H₄³⁺ as a square: a lower bound from the local energy of a combination of Slater functions

An electron moves around these fixed nuclei, with positions (x, y, z) in bohr:
  1: charge 1 at (1.4, 1.4, 0)
  2: charge 1 at (−1.4, 1.4, 0)
  3: charge 1 at (−1.4, −1.4, 0)
  4: charge 1 at (1.4, −1.4, 0)
E is the ground-state energy. In atomic units, without the constant repulsion between the nuclei, H = −∇²/2 + V, where V is the sum over the nuclei of −(charge)/(distance from the nucleus). Write Δ for ∇².
A variational calculation with many Gaussians gives E ≈ −1.6776 (computed). The task is to prove a lower bound without a basis set.

Terms that are alike share a coefficient, and are written as sums:
  Σ is over all the nuclei
  Σ_K is over the pairs (1, 2), (1, 4), (2, 3) and (3, 4), 2.8 apart
  Σ_L is over the pairs (1, 3) and (2, 4), 4.0 apart
  Σ_T is over the triples (1, 2, 3), (1, 4, 3), (2, 1, 4) and (2, 3, 4)
Inside a sum, a, b and d are the electron's distances from the first, second and third nucleus. So |∇a| = 1 and Δa = 2/a, and c = ∇a·∇b is the cosine of the angle between the directions to the two nuclei. Also r² = x² + y² + z².

For a positive function P, which may have cusps but no kink across a surface, the local energy of φ = P is
  W = Hφ/φ = V − ΔP/(2P).
For any state ψ, integration by parts gives ⟨ψ|H − W|ψ⟩ = ∫|∇ψ − ψ∇φ/φ|²/2 ≥ 0, so E ≥ inf W (Barta's inequality). If P is a linear combination of fixed functions, W ≥ a given bound is one linear constraint on the coefficients for each point, so the best bound comes from linear programs, and needs no integrals. Only a few constraints are active. Adding a multiple of f to P changes W at the rate ((V − W)f − Δf/2)/P. The sum of these rates, weighted by the active constraints' Lagrange multipliers, is the rate at which the best bound starts to change, so it gives the coefficient's sign. The exception is an f that outgrows P far away, as a negative coefficient would then make P negative. Limits are for ε → 0⁺. Where W diverges, the constraint is that its leading coefficient is not negative, and the rates are those of that coefficient. The rates use the printed coefficients. Multipliers and optimized values are only computed. The multipliers add up to 1, apart from those where W diverges, and negligible ones are left out. “Proved” means that P > 0 and W ≥ the bound were verified for all configurations by interval arithmetic on boxes, with 1/r as a coordinate far away, and with each pole bounded through its coefficient. Proved bounds are rounded down, and the gaps and their percentages come from the bounds and E as printed.

Far away, W tends to −k²/2 if P falls off as exp(−kr), so the bound can only approach E if k ≤ √(−2E) ≈ 1.83. Start with equal orbitals on all the nuclei, P = Σ(exp(−1.7a)). At a nucleus, W has a pole with coefficient 1.7/P minus the charge. For one nucleus of each kind:
  nucleus 1: P ≈ 1.018, coefficient 0.670
No pole is negative, and E ≥ −2.61 is proved, which leaves a gap of 0.93 to the computed E. W is lowest at (0, 0, 0), 2.0 from nuclei 1, 2, 3 and 4, which is constraint (1).

Each new term comes from a scan of simple ones, with exponents and constants sized from the variational calculation. Every candidate in turn is added, with all the coefficients roughly optimized, and is set aside if that fails or makes them very large. One of the rest is picked by how close its bound comes to the computed E, with a penalty for a long formula. The other candidates shown are sampled afterwards, favouring those that gain, but leaving out any that beat it or nearly tie. Pairs of the candidates shown are tried too, though some may be skipped. A pair is kept only if it looks clearly better than those tried that include the term picked and have no tiny coefficient. The search also tries dropping a term that it added earlier. These tries are reported only when they are adopted.

Round 1. About 55 candidates are tried for a term βf, including these:
  f = Σ_L(exp(−1.5a − 1.5b)), Δf = Σ_L((−3/a − 3/b + 4.5 + 4.5c) exp(−1.5a − 1.5b)).
  f = Σ(exp(−6a)), Δf = Σ((36 − 12/a) exp(−6a)).
  f = Σ_L(exp(−0.85a − 0.85b)), Δf = Σ_L((−1.7/a − 1.7/b + 1.445(1 + c)) exp(−0.85a − 0.85b)).
  f = Σ_L(b² exp(−1.7a) + a² exp(−1.7b)), Δf = Σ_L((6 − 3.4b²/a + 2.89b² − 6.8bc) exp(−1.7a) + (6 − 3.4a²/b + 2.89a² − 6.8ac) exp(−1.7b)). It outgrows P far away, so β ≥ 0.
  f = Σ_T((a + b + d) exp(−0.57a − 0.57b − 0.57d)).
  f = Σ_L(ab exp(−1.5a − 1.5b)), Δf = Σ_L((2a/b + 2b/a − 6a − 6b + 2c + 4.5ab − 3ac − 3bc + 4.5abc) exp(−1.5a − 1.5b)).
  f = Σ(exp(−3a)), Δf = Σ((9 − 6/a) exp(−3a)).
With all the coefficients optimized again:
  f | rate at (1) | best β | bound
  Σ_L(exp(−1.5a − 1.5b)) | 0.080 | 12 | −2.32
  Σ(exp(−6a)) | −0.0029 | no gain (meaning under about 1% of what is left to gain)
  Σ_L(exp(−0.85a − 0.85b)) | 0.72 | 24 | −1.93
  Σ_L(b² exp(−1.7a) + a² exp(−1.7b)) | −9.7 | no gain
  Σ_T((a + b + d) exp(−0.57a − 0.57b − 0.57d)) | 6.6 | 0.85 | −1.82
  Σ_L(ab exp(−1.5a − 1.5b)) | 0.28 | 4.8 | −2.17
  Σ(exp(−3a)) | −0.18 | −0.34 | −2.54
Keep Σ_T((a + b + d) exp(−0.57a − 0.57b − 0.57d)), so that P = Σ(exp(−1.7a)) + β Σ_T((a + b + d) exp(−0.57a − 0.57b − 0.57d)).
With β = 0.8, E ≥ −1.822 is proved, which leaves a gap of 0.14.
At the optimum, the active constraint is:
  (1) (0.9, 0.9, 0), 0.71 from nucleus 1: multiplier 1

Round 2. About 55 candidates are tried for a term γf, including these:
  f = Σ_K((a − b) exp(−1.7a) + (b − a) exp(−1.7b)), Δf = Σ_K((2/a − 3.4(a − b)/a − 2/b + 3.4(c − 1) + 2.89(a − b)) exp(−1.7a) + (−2/a + 2/b − 3.4(b − a)/b + 3.4(c − 1) + 2.89(b − a)) exp(−1.7b)).
  f = Σ_K(exp(−1.5a − 1.5b)), Δf = Σ_K((−3/a − 3/b + 4.5 + 4.5c) exp(−1.5a − 1.5b)).
  f = Σ_K((a + b) exp(−0.85a − 0.85b)), Δf = Σ_K((2/a − 1.7(a + b)/a + 2/b − 1.7(a + b)/b − 3.4(1 + c) + 1.445(1 + c)(a + b)) exp(−0.85a − 0.85b)). It outgrows P far away, so γ ≥ 0.
  f = Σ_T(exp(−0.57a − 0.57b − 0.57d)).
  f = Σ(a² exp(−3a)), Δf = Σ((6 − 18a + 9a²) exp(−3a)).
With all the coefficients optimized again:
  f | rate at (1) | best γ | bound
  Σ_K((a − b) exp(−1.7a) + (b − a) exp(−1.7b)) | 1.0 | 0.068 | −1.737
  Σ_K(exp(−1.5a − 1.5b)) | 0.021 | 3.0 | −1.772
  Σ_K((a + b) exp(−0.85a − 0.85b)) | −0.028 | no gain
  Σ_T(exp(−0.57a − 0.57b − 0.57d)) | 0.037 | 2.2 | −1.774
  Σ(a² exp(−3a)) | 0.077 | 0.61 | −1.779
Keep Σ_K((a − b) exp(−1.7a) + (b − a) exp(−1.7b)), so that P = Σ(exp(−1.7a)) + β Σ_T((a + b + d) exp(−0.57a − 0.57b − 0.57d)) + γ Σ_K((a − b) exp(−1.7a) + (b − a) exp(−1.7b)).
With γ = 0.07 and β = 0.52, E ≥ −1.739 is proved, which leaves a gap of 0.061.
At the optimum, the active constraints are:
  (1) (1, 0.5, 0), 0.98 from nucleus 1: multiplier 0.61
  (2) (1.98, 1.98, 0), 0.82 from nucleus 1: multiplier 0.39

Round 3. About 55 candidates are tried for a term δf, including these:
  f = Σ_L(ab exp(−0.85a − 0.85b)), Δf = Σ_L((2a/b + 2b/a − 1.7a(2 + c) − 1.7b(2 + c) + 2c + 1.445ab(1 + c)) exp(−0.85a − 0.85b)). It outgrows P far away, so δ ≥ 0.
  f = Σ_L(exp(−0.85a − 0.85b)).
  f = Σ_L((a + b)² exp(−0.85a − 0.85b)), Δf = Σ_L((4(a + b)/a − 1.7(a + b)²/a + 4(a + b)/b − 1.7(a + b)²/b + 4(1 + c) − 6.8(1 + c)(a + b) + 1.445(1 + c)(a + b)²) exp(−0.85a − 0.85b)). It outgrows P far away, so δ ≥ 0.
  f = z² exp(−1.7√(5 + r²))/(5 + r²), Δf = (2/(5 + r²) − 11.9z²/((5 + r²)√(5 + r²)) − 14z²/(5 + r²)² + 2.89r²z²/(5 + r²)² + 8.5r²z²/((5 + r²)²√(5 + r²)) + 8r²z²/(5 + r²)³) exp(−1.7√(5 + r²)).
  f = z² exp(−3√(5 + r²)), Δf = (2 + 9r²z²/(5 + r²) + 3r²z²/((5 + r²)√(5 + r²)) − 21z²/√(5 + r²)) exp(−3√(5 + r²)).
With all the coefficients optimized again:
  f | rates at (1), (2) | weighted sum | best δ | bound
  Σ_L(ab exp(−0.85a − 0.85b)) | −0.033, −0.018 | −0.027 | no gain
  Σ_L(exp(−0.85a − 0.85b)) | 0.028, −0.023 | 0.0081 | 0.26 | −1.737
  Σ_L((a + b)² exp(−0.85a − 0.85b)) | −0.16, −0.083 | −0.13 | no gain
  z² exp(−1.7√(5 + r²))/(5 + r²) | −0.0040, −0.00064 | −0.0027 | −3.9 | −1.728
  z² exp(−3√(5 + r²)) | −0.00097, −0.000077 | −0.00062 | −27 | −1.725
Keep z² exp(−3√(5 + r²)), so that P = Σ(exp(−1.7a)) + β Σ_T((a + b + d) exp(−0.57a − 0.57b − 0.57d)) + γ Σ_K((a − b) exp(−1.7a) + (b − a) exp(−1.7b)) + δz² exp(−3√(5 + r²)).
With δ = −30, γ = 0.061 and β = 0.59, E ≥ −1.727 is proved, which leaves a gap of 0.049.
At the optimum, the active constraints are:
  (1) (0.5, 1.3, 0), 0.91 from nucleus 1: multiplier 0.48
  (2) (2.04, 2.04, 0), 0.91 from nucleus 1: multiplier 0.44
  (3) (0, 0, 1.2), 2.3 from nuclei 1, 2, 3 and 4: multiplier 0.08

Round 4. So far k = 1.7. Try other values in P = Σ(exp(−ka)) + β Σ_T((a + b + d) exp(−ka/3 − kb/3 − kd/3)) + γ Σ_K((a − b) exp(−ka) + (b − a) exp(−kb)) + δz² exp(−3√(5 + r²)), with k/3 rounded up to two digits, optimizing the coefficients for each:
  k = 1.3: −1.880
  k = 1.4: −1.831
  k = 1.5: −1.786
  k = 1.8: −1.772
  k = 1.7: −1.725
So k stays at 1.7.

Round 5. About 50 candidates are tried for a term ηf, including these:
  f = Σ(exp(−3a)).
  f = Σ(a² exp(−1.7a)), Δf = Σ((6 − 10.2a + 2.89a²) exp(−1.7a)). It outgrows P far away, so η ≥ 0.
  f = Σ_K(ab exp(−0.85a − 0.85b)), Δf = Σ_K((2a/b + 2b/a − 1.7a(2 + c) − 1.7b(2 + c) + 2c + 1.445ab(1 + c)) exp(−0.85a − 0.85b)). It outgrows P far away, so η ≥ 0.
  f = z² exp(−1.7√(5 + r²))/(5 + r²).
With all the coefficients optimized again:
  f | rates at (1), (2), (3) | weighted sum | best η | bound
  Σ(exp(−3a)) | −0.22, −0.33, −0.033 | −0.25 | −0.052 | −1.712
  Σ(a² exp(−1.7a)) | −0.158, 0.136, 0.223 | 0.0018 | no gain
  Σ_K(ab exp(−0.85a − 0.85b)) | −0.135, 0.120, 0.367 | 0.017 | no gain
  z² exp(−1.7√(5 + r²))/(5 + r²) | −0.00275, −0.000566, 0.0154 | −0.00034 | −3.9 | −1.723
Keep Σ(exp(−3a)), so that P = Σ(exp(−1.7a)) + β Σ_T((a + b + d) exp(−0.57a − 0.57b − 0.57d)) + γ Σ_K((a − b) exp(−1.7a) + (b − a) exp(−1.7b)) + δz² exp(−3√(5 + r²)) + η Σ(exp(−3a)).
With η = −0.052, δ = −25, γ = 0.064 and β = 0.569, E ≥ −1.713 is proved, which leaves a gap of 0.035.

So far, P = Σ(exp(−1.7a)) + 0.569 Σ_T((a + b + d) exp(−0.57a − 0.57b − 0.57d)) + 0.064 Σ_K((a − b) exp(−1.7a) + (b − a) exp(−1.7b)) − 25z² exp(−3√(5 + r²)) − 0.052 Σ(exp(−3a))
gives E ≥ −1.713. The gap is 2.1% of the binding energy, −E.

The search went further. Those steps are left out, as each gained little or was not proved, but they did lead to a better bound. The best one proved is E ≥ −1.709, which leaves a gap of 0.031, and comes from
  P = Σ(exp(−1.7a)) + 0.545 Σ_T((a + b + d) exp(−0.57a − 0.57b − 0.57d)) + 0.058 Σ_K((a − b) exp(−1.7a) + (b − a) exp(−1.7b)) − 26z² exp(−3√(5 + r²)) − 0.066 Σ(exp(−3a)) + 0.4 Σ_T(exp(−0.57a − 0.57b − 0.57d)).